A one-dimensional complex ABC with contact forces

The real line holds one particle A of mass 2 and charge −1, one particle B of mass 9 and charge −1 and one particle C of mass 9 and charge 6. H = Σpᵢ²/2mᵢ + Σgᵢⱼδ(xᵢ − xⱼ) over three pairs (ħ = 1), with the charges' products g(AB) = 1, g(AC) = −6 and g(BC) = −6. Is ABC stable, and where is the bottom E of its spectrum?

Decimal bounds, including those on the margin of stability, are rounded outwards (lower ones down, upper ones up). Percentages come from the printed bounds.

A pair of reduced mass μ has the cusp exp(−κ|x|), with κ = −μg: κ(AB) = −1 × 18/11 = −18/11, κ(AC) = 6 × 18/11 = 108/11 and κ(BC) = 6 × 9/2 = 27. So AC is bound at −½ × 108/11 × 6 = −324/11 and BC is bound at −½ × 27 × 6 = −81.

Hall–Post: the internal kinetic energy is the sum of the pairs' relative ones with weights (mᵢ + mⱼ)/20, and each weight divides that pair's energy. Dropping the AB repulsion leaves E ≥ −(324/11)/(11/20) − 81/(9/10) = −17370/121 ≥ −143.5538.

Barta: E is at least the least Hψ/ψ of any positive ψ. The product ψ of the three cusps cancels every δ, and decays in each gap at the rate a = Σκ of the pairs spanning it. With vᵢ = −∂ᵢ ln ψ/mᵢ, the three orderings up to reflection have
ordering | a | v | Hψ/ψ = −Σ½mv² | probability
ABC | 90/11, 405/11 | −45/11, −35/11, 45/11 | −2025/121 − 11025/242 − 18225/242 = −16650/121 | 31/86
ACB | 90/11, 279/11 | −45/11, −21/11, 31/11 | −2025/121 − 3969/242 − 8649/242 = −8334/121 | 45/86
BAC | 279/11, 405/11 | −31/11, −63/11, 45/11 | −8649/242 − 3969/121 − 18225/242 = −17406/121 | 5/43
The least value, in BAC, proves E ≥ −17406/121 ≥ −143.8513. The probabilities go as 1/Πa, and averaging gives E ≤ −48420/473 ≤ −102.3678.

The v need not be a gradient. Squaring ∂ᵢ + mᵢvᵢ proves E ≥ −max Σ½mv² whenever the separation speeds of two neighbours, before and after their exchange, add up to at least −2g: −2 for AB, 12 for AC and 12 for BC. The optimum rounds to this, with v reversed and negated in mirror images.
ordering | v | Σ½mv²
ABC | −3.76, −2.75, 3.58 | 105.84265
ACB | −5.47, −2.23, 3.44 | 105.55015
BAC | −2.29, −5.3, 3.46 | 105.56065
In ACB, for instance, AC has 3.24 + 8.76 = 12 with CAB and CB has 5.67 + 6.33 = 12 with ABC. Hence E ≥ −105.84265.

For an upper bound, let the rate in a gap depend freely on the two groups that it separates: a = 9.2 for A–BC, 27.5 for B–AC and 34.9 for C–AB.
ordering | probability | v | Σ½mv² | contacts Σga
ABC | 0.3841 | −4.6, −257/90, 349/90 | 125.5 | 9.2 − 209.4 = −200.2
ACB | 0.4874 | −4.6, −61/30, 55/18 | 81.78 | −55.2 − 165 = −220.2
BAC | 0.1285 | −55/18, −3.7, 349/90 | 123.4 | 27.5 − 209.4 = −181.9
The unrounded entries give E ≤ −103.6736, and sums of 3, 8 and 24 such functions give −104.0226, −104.3675 and −104.4541 (0.36 s).

Against E ≤ −104.4541, relative gaps are 37% for Hall–Post, 38% for Barta and 1.2% for the unrounded v, whose bound is −105.6734 (4 ms). Dropping the AB repulsion lowers that to −112.534. Uncertified, the optimum's multipliers (and the trial state) give probability 0.432 (0.466) to ACB, 0.416 (0.402) to ABC and 0.152 (0.132) to BAC, while ⟨δ⟩ is 6.25 (6.76) for AB, 9.46 (9.11) for AC and 26.81 (26.83) for BC.

Thresholds are −81 for A + BC, −324/11 for B + AC and 0 for C + AB. So ABC is stable, by at least 23.4541 and at most 24.6734, against A + BC.